Bound states of a network with eight attractive vertices and three leads

The wires are AD, CF, EF, EG, GH, HI, HJ of length 1; AB, AC, BE, CG of length 2. Half-infinite leads start at C, D and E. A continuous ψ has the energy ∫ψ′² + Σαψ(vertex)², with α = −2 at C, E and G; α = −1 at B, D, F, I and J; α = 0 at A and H. Count the levels λ = −κ² below the continuum, and bound them.

Bounds on λ and κ are rounded outwards (lower ones down, upper ones up), and for the supersolution κ coth κℓ is rounded down and κ/sinh κℓ up. Percentages and factors come from the printed bounds, and are rounded up.

For given vertex values, named after the vertices, the least energy is approached with ψ linear on the wires and nearly constant on the leads:

2A² + E²/2 + F² + G²/2 + 3H² − AB − AC − 2AD − BE − 2CF − CG − 2EF − 2EG − 2GH − 2HI − 2HJ
= (F − C − E)² + 2(A − B/4 − C/4 − D/2)² − (1/2)(D + B/2 + C/2)² − (C + E + G/2)² + (1/2)(E − B − G)² − (1/2)(B + G)² + (3/4)(G − 4H/3)² + (5/3)(H − 3I/5 − 3J/5)² − (3/5)(I + J)².

With four negative squares, there are exactly four negative levels. Only nine squares appear, so there is also a bounded solution at exactly zero energy.

Cutting every wire at its midpoint lowers all levels, and forcing ψ = 0 at a vertex's neighbours raises the lowest. Either way, each attractive vertex is left at the centre of a star, whose κ solves one equation.

vertex | cut star | pinned star
B | κ[2 tanh(κ)] = 1, κ ≤ 0.772 | unbound: Σ1/ℓ = 1 ≥ 1
C | κ[1 + tanh(κ/2) + 2 tanh(κ)] = 2, κ ≤ 0.758 | unbound: Σ1/ℓ = 2 ≥ 2
D | κ[1 + tanh(κ/2)] = 1, κ ≤ 0.739 | unbound: Σ1/ℓ = 1 ≥ 1
E | κ[1 + 2 tanh(κ/2) + tanh(κ)] = 2, κ ≤ 0.818 | unbound: Σ1/ℓ = 5/2 ≥ 2
F | κ[2 tanh(κ/2)] = 1, κ ≤ 1.044 | unbound: Σ1/ℓ = 2 ≥ 1
G | κ[2 tanh(κ/2) + tanh(κ)] = 2, κ ≤ 1.107 | unbound: Σ1/ℓ = 5/2 ≥ 2
I, J | κ[tanh(κ/2)] = 1, κ ≤ 1.544 | unbound: Σ1/ℓ = 1 ≥ 1

So λ₁ ≥ −2.39. No pinned star binds, though the network does.

For given vertex values, the least energy plus κ²∫ψ² is a quadratic form. Its matrix Q has the diagonal α + κ×(leads) + Σκ coth κℓ and the off-diagonals −κ/sinh κℓ. At κ = 1.1, (κ coth κℓ, κ/sinh κℓ) is (1.374, 0.824) for ℓ = 1; (1.127, 0.247) for ℓ = 2. Rounded down and applied to (1, 2, 3, 1, 5, 4, 13, 23, 51, 51), Q gives

A: 3.628×1 − 0.247×(2 + 3) − 0.824×1 = 1.569
B: 1.254×2 − 0.247×(1 + 5) = 1.026
C: 2.728×3 − 0.247×(1 + 13) − 0.824×4 = 1.43
D: 1.474×1 − 0.824×1 = 0.65
E: 2.975×5 − 0.247×2 − 0.824×(4 + 13) = 0.373
F: 1.748×4 − 0.824×(3 + 5) = 0.4
G: 1.875×13 − 0.247×3 − 0.824×(5 + 23) = 0.562
H: 4.122×23 − 0.824×(13 + 51 + 51) = 0.046
I: 0.374×51 − 0.824×23 = 0.122
J: 0.374×51 − 0.824×23 = 0.122

Such a positive vector with no negative row (a supersolution) makes Q positive semidefinite, so λ₁ ≥ −1.21. In general Q has one negative pivot for each level below −κ². Take the pivots from A to J.

At κ = 1.096 they are 3.62, 1.23, 2.70, 1.28, 2.91, 1.26, 1.53, 3.67, 0.186, 0.0023, and at 1.095 the negative one is J's −0.00012, so −1.2013 ≤ λ₁ ≤ −1.1990.
At κ = 0.787 they are 2.91, 0.675, 1.66, 0.681, 1.86, 0.445, −0.170, 8.41, 0.101, 0.0080, and at 0.786 the negative ones are G's −0.19 and J's −0.013, so −0.6194 ≤ λ₂ ≤ −0.6177.
At κ = 0.443 they are 2.31, 0.165, 0.630, −0.225, 1.49, 0.424, −0.00027, 3418, 0.064, 0.064, and at 0.442 the negative ones are D's −0.23, G's −0.044 and J's −0.029, so −0.19625 ≤ λ₃ ≤ −0.19536.
At κ = 0.284 they are 2.13, −0.00013, 89.1, 2.10, −0.0049, 22.0, 0.140, −3.85, 0.279, 0.051, and at 0.283 the negative ones are B's −0.00097, E's −0.015, G's −0.015 and J's −0.0058, so −0.08066 ≤ λ₄ ≤ −0.08008.

Against those upper bounds, κ² of the deepest cut stars overstates the binding energies by at most 99%, a factor of 3.9, a factor of 6.3 and a factor of 14, and the supersolution, with κ set just above the numerical ground state's, overstates the first by at most 0.92%.